Gap of the spin-1 XXZ ferromagnet with kinks

An infinite spin-1 chain has H = Σhᵢ, with h = 1 − SᶻSᶻ′ − (20/29)(SˣSˣ′ + SʸSʸ′) + (21/29)(Sᶻ − Sᶻ′), where the prime marks the right site. Bound Δ, the infimum of the positive spectrum above the two polarized states and the kinks from down on the left to up on the right.

All bounds are rounded outwards (lower ones down, upper ones up). The percentage width comes from the printed bounds, as does the percentage after “more than”, which is rounded up.

Count Sᶻ + 1 particles on each site. A diagonal similarity turns −H into a Markov generator. A particle hops from a site with a to a neighbour with b at rate u(a)v(b) times 25/29 to the right and 4/29 to the left, where u(1…2) = 1, 2 and v(0…1) = 2, 1. By occupations, minus the generator has these nonzero blocks on one bond:
01 10 (and 1 more with this spectrum): [[8,−8], [−50,50]]/29, eigenvalues 0, 2
02 11 20: [[16,−16,0], [−25,29,−4], [0,−100,100]]/29, characteristic polynomial x(841x² − 4205x + 4164), eigenvalues 0, 1.36, 3.64
The largest eigenvalue of any block is at most 37/10. The slowest blocks on two bonds are
001 010 100 (and 1 more with this spectrum): [[8,−8,0], [−50,58,−8], [0,−50,50]]/29, eigenvalues 0, 38/29, 78/29
002 011 020 101 110 200 (and 1 more with this spectrum): [[16,−16,0,0,0,0], [−25,37,−4,−8,0,0], [0,−100,116,0,−16,0], [0,−50,0,58,−8,0], [0,0,−25,−50,79,−4], [0,0,0,0,−100,100]]/29, eigenvalues 0, 1.05, 2, 2.66, 3.71, …
012 021 102 111 120 201 210: [[16,−8,−8,0,0,0,0], [−50,66,0,−16,0,0,0], [−50,0,66,−16,0,0,0], [0,−25,−25,58,−4,−4,0], [0,0,0,−100,108,0,−8], [0,0,0,−100,0,108,−8], [0,0,0,0,−50,−50,100]]/29, eigenvalues 0, 1.18, 66/29, 2.64, 3.36, …

Upper bounds. A lone particle or hole has the band w(1 − (20/29)cos k), with w = 2, so Δ ≤ 18/29. A kink's sector has exactly one zero mode, so by min–max the second level of any truncation is at least Δ. The configurations …0022…, …001122…, …0010122…, …002022…, …0012122… give [[16,−16,0,0,0], [−25,45,−8,−4,−8], [0,−50,74,0,0], [0,−100,0,132,0], [0,−50,0,0,74]]/29, whose lowest level is about 0.0715 and whose second is at most 1.30. A droplet, a few particles in the empty chain or holes in the full one, has no zero mode, so its first level counts. It is taken up to translation, at k = 0. Keeping more and more configurations, and leaving out sectors that repeat a last bound:
sector of | configurations kept | Δ ≤ | seconds, including any abandoned larger truncations
…0022… | 5, 19, 147 | 1.30, 0.851, 0.635 | 0.4
…00122… | 6, 22, 164 | 1.71, 0.924, 0.659 | 0.4
…00200… | 3, 5, 9, 15, 31 | 1.49, 1.26, 1.20, 1.19, 1.19 | 0.02
…002100… | 8, 19, 53, 134, 526 | 1.95, 1.73, 1.68, 1.67, 1.67 | 0.8

Lower bounds. Let εₘ be the least nonzero level of m consecutive terms with open ends. Terms more than 1 apart commute, so their products are ≥ 0, and ‖h‖ ≤ 3.7. Squaring the block and adding its translates, as Knabe did, then gives Δ ≥ (mεₘ − 3.7)/(m − 1). Gosset and Mozgunov's weights j(m + 1 − j) on the terms give (28/27)(ε₆ − 111/280) at m = 6. More flexibly, a semidefinite program makes Σᵢⱼhᵢhⱼ/(m − |i − j|) − γΣhᵢ/m + Y⊗1 − 1⊗Y ≥ 0 on the block, where Y acts on the excited states of m − 1 terms, within each class of strings that they connect. Over all translates Y cancels and only distant products are missing, so H² ≥ γH and Δ ≥ γ.
m | largest matrix | εₘ ≥ | particles in it | Knabe | Gosset–Mozgunov | unknowns in Y | γ | seconds
2 | 7 | 1.046 | 2 | none | none | 5 | 0.590 | 0.02
3 | 19 | 0.8522 | 4 | none | none | 57 | 0.598 | 0.04
4 | 51 | 0.7683 | 4 | none | 0.0336 | 513 | 0.602 | 0.2
5 | 141 | 0.7109 | 6 | none | 0.199 | 4355 | 0.603 | 16
6 | 393 | 0.6811 | 6 | 0.0773 | 0.295 | – | not run | 0.4

What mattered at m = 4. Each version of that inequality is limited by a worst block state (uncertified), whose products at distance 0, 1, … add up to about the best γ, in units of its energy. With Y = 0 it has 12, 38, 38, 12% of its energy on successive terms (averaged over degenerate states), whereas Y forces equal shares.
version | % of its energy in the leading parts of h, by particles n on the bond | products by distance | γ
Y = 0 | n = 2: 49.2, n = 1: 25.4, n = 3: 25.4 | 1.718, −1.258, 0.002, ≈0 | 0.461
no products beyond distance 1 | n = 1: 38.6, n = 3: 38.6, n = 2: 22.8 | 1.864, −1.263 | 0.601
full | n = 1: 39, n = 3: 39, n = 2: 22 | 1.868, −1.266, 0.0004, ≈0 | 0.602

So 0.603 ≤ Δ ≤ 18/29, a width of 2.9% of the upper bound. No kink or droplet has a positive level more than 2.9% below the lower of the lone particle's and hole's bands.